Bounds on the magnetization curve of the spin-1/2 Heisenberg antiferromagnet on a bond-depleted pyrochlore lattice, J = (1, 1/2)

Spins 1/2 sit on an infinite pyrochlore lattice with 1/6 of its bonds removed. Its 3D cell has four sites (A1, A2, B1, B2), and B1(0,1,0) is B1 shifted by (0,1,0) cells. Each cell's ten bonds form two symmetry classes:
class 1, J₁ = 1: A1–B1, A1–B1(0,1,0), A1–B2, A1–B2(1,0,0), A2–B1, A2–B1(0,1,1), A2–B2, A2–B2(1,0,1) (making a connected net)
class 2, J₂ = 1/2: A1–A2, A1–A2(0,0,−1) (making chains)
H = Σ J Sᵢ·Sⱼ − h Σ Sᶻᵢ counts each bond once, with ħ = 1. Bound the ground-state energy per site e at every h ≥ 0, and the field h* at which all spins become polarized.

Decimal bounds and ranges are rounded outwards (lower ends down, upper ends up). Gaps and the trial energy's size come from the rounded bounds.

Let c₁, c₂ be the mean of ⟨S·S⟩ over each class, and m that of ⟨Sᶻ⟩, which by site letter is m = (1/2)m(A) + (1/2)m(B). Then e = 2c₁ + (1/4)c₂ − hm. A piece with total spin T has Tᶻ ≤ T, so any rising line under its levels, plotted against T, is an operator inequality in Tᶻ. Averaged over the piece's symmetry copies, it holds for these means in any state. S₁, S₂, … are a piece's spins as listed, and a sum of spins shares its letter with its quantum number.

The bond A1–B1 has levels −3/4, 1/4 at T = 0, 1, so c₁ ≥ max[−3/4, m(A) + m(B) − 3/4].
The bond A1–A2 likewise gives c₂ ≥ max[−3/4, 2m(A) − 3/4].
(a) On the triangle {A1, A2, B2}, T = S₁+S₂+S₃ gives S₁·S₂ + S₁·S₃ + S₂·S₃ = (1/2)T(T+1) − 9/8. Its lowest level for each T is −3/4, 3/4 at T = 1/2, 3/2, and Tᶻ averages to 2m(A) + m(B). So
  2c₁ + c₂ ≥ max[−3/4, 3m(A) + (3/2)m(B) − 3/2].
(b) On the four-arm star {A1, B1, B2, B1(0,1,0), B2(1,0,0)}, K = S₂+S₃+S₄+S₅ and T = S₁+K give S₁·K = (1/2)T(T+1) − (1/2)K(K+1) − 3/8. Its lowest level for each T is −1, −3/2, 1 at T = 1/2, 3/2, 5/2, and Tᶻ averages to m(A) + 4m(B). So
  4c₁ ≥ max[−3/2, (5/2)m(A) + 10m(B) − 21/4].
(c) On the square {A1, A2, B1, B2} (opposite corners first), K = S₁+S₂, L = S₃+S₄ and T = K+L give K·L = (1/2)T(T+1) − (1/2)L(L+1) − (1/2)K(K+1). Its lowest level for each T is −2, −1, 1 at T = 0, 1, 2, and Tᶻ averages to 2m(A) + 2m(B). So
  4c₁ ≥ max[−2, 2m(A) + 2m(B) − 2, 4m(A) + 4m(B) − 3].

Minimizing e under these, with c₁ ≤ 1/4, c₂ ≤ 1/4, |m(A)| ≤ 1/2 and |m(B)| ≤ 1/2, gives a broken line:
h | optimal c₁, c₂ | optimal m(A), m(B) | e ≥
0 to 3/2 | −3/8, 0 | −1/6, 5/12 | −3/4 − (1/8)h
3/2 to 61/20 | −17/62, −25/124 | 3/62, 25/62 | −297/496 − (7/31)h
61/20 to 87/20 | −1/4, −1/10 | 1/10, 2/5 | −21/40 − (1/4)h
above 87/20 | 1/4, 1/4 | 1/2, 1/2 | 9/16 − (1/2)h
As e is concave in h, and its slope is at least −1/2, only the corners need proof, each by a positive combination of the inequalities:
  h = 0: e = (1/4)(2c₁ + c₂) + (3/2)c₁ ≥ −3/16 − 9/16 = −3/4
  h = 3/2: e = (1/4)(2c₁ + c₂) + (3/4)(2c₁ − m(A) − m(B)) ≥ −3/16 − 3/4 = −15/16
  h = 61/20: e = (1/8)(4c₁ + 2c₂ − 6m(A) − 3m(B)) + (1/40)(8c₁ − 5m(A) − 20m(B)) + (13/20)(2c₁ − m(A) − m(B)) ≥ −3/8 − 21/80 − 13/20 = −103/80
  h = 87/20: e = (13/10)(c₁ − m(A) − m(B)) + (1/8)(4c₁ + 2c₂ − 6m(A) − 3m(B)) + (1/40)(8c₁ − 5m(A) − 20m(B)) ≥ −39/40 − 3/8 − 21/80 = −129/80

Trial states give upper bounds. In the cone state the spins have azimuth 0° at A1, 0° at A2, 180° at B1, 180° at B2 in every cell, and one polar angle θ. So e ≤ −(7/16) sin²θ + (9/16) cos²θ − (1/2)h cos θ, which is least at cos θ = (1/4)h, up to 1.
State 1 has A1 and A2 down and the rest up: c₁ = −1/4, c₂ = 1/4 and m = 0, so e ≤ −7/16.
State 2 has all spins up: c₁ = 1/4, c₂ = 1/4 and m = 1/2, so e ≤ 9/16 − (1/2)h.

The pieces are added one at a time below. Gaps are relative to 0.437, the size of the trial energy at h = 0. The last column is what the inequalities allow once e is at most the trial energy, before that is rounded.
h | e ≥ from bonds | with (a) | with (b) | with (c) | e ≤ | gap | m over its saturated value
0 | −1.688 | −0.938 | −0.750 | −0.750 | −0.437 (state 1) | 72% | ≤ 0.55
1 | −1.688 | −1.063 | −0.938 | −0.875 | −0.500 (cone) | 86% | ≤ 0.67
2 | −1.688 | −1.188 | −1.125 | −1.051 | −0.687 (cone) | 83% | ≤ 0.79
3 | −1.688 | −1.313 | −1.313 | −1.277 | −1.000 (cone) | 63% | 0.16 to 0.91
4 | −1.688 | −1.563 | −1.535 | −1.525 | −1.437 (state 2) | 20% | 0.40 to 1.00

Above h = 87/20 the lower bound equals the polarized state's energy, so h* ≤ 87/20. The cone is lower than that state up to h = 4. So 4.000 ≤ h* ≤ 4.350.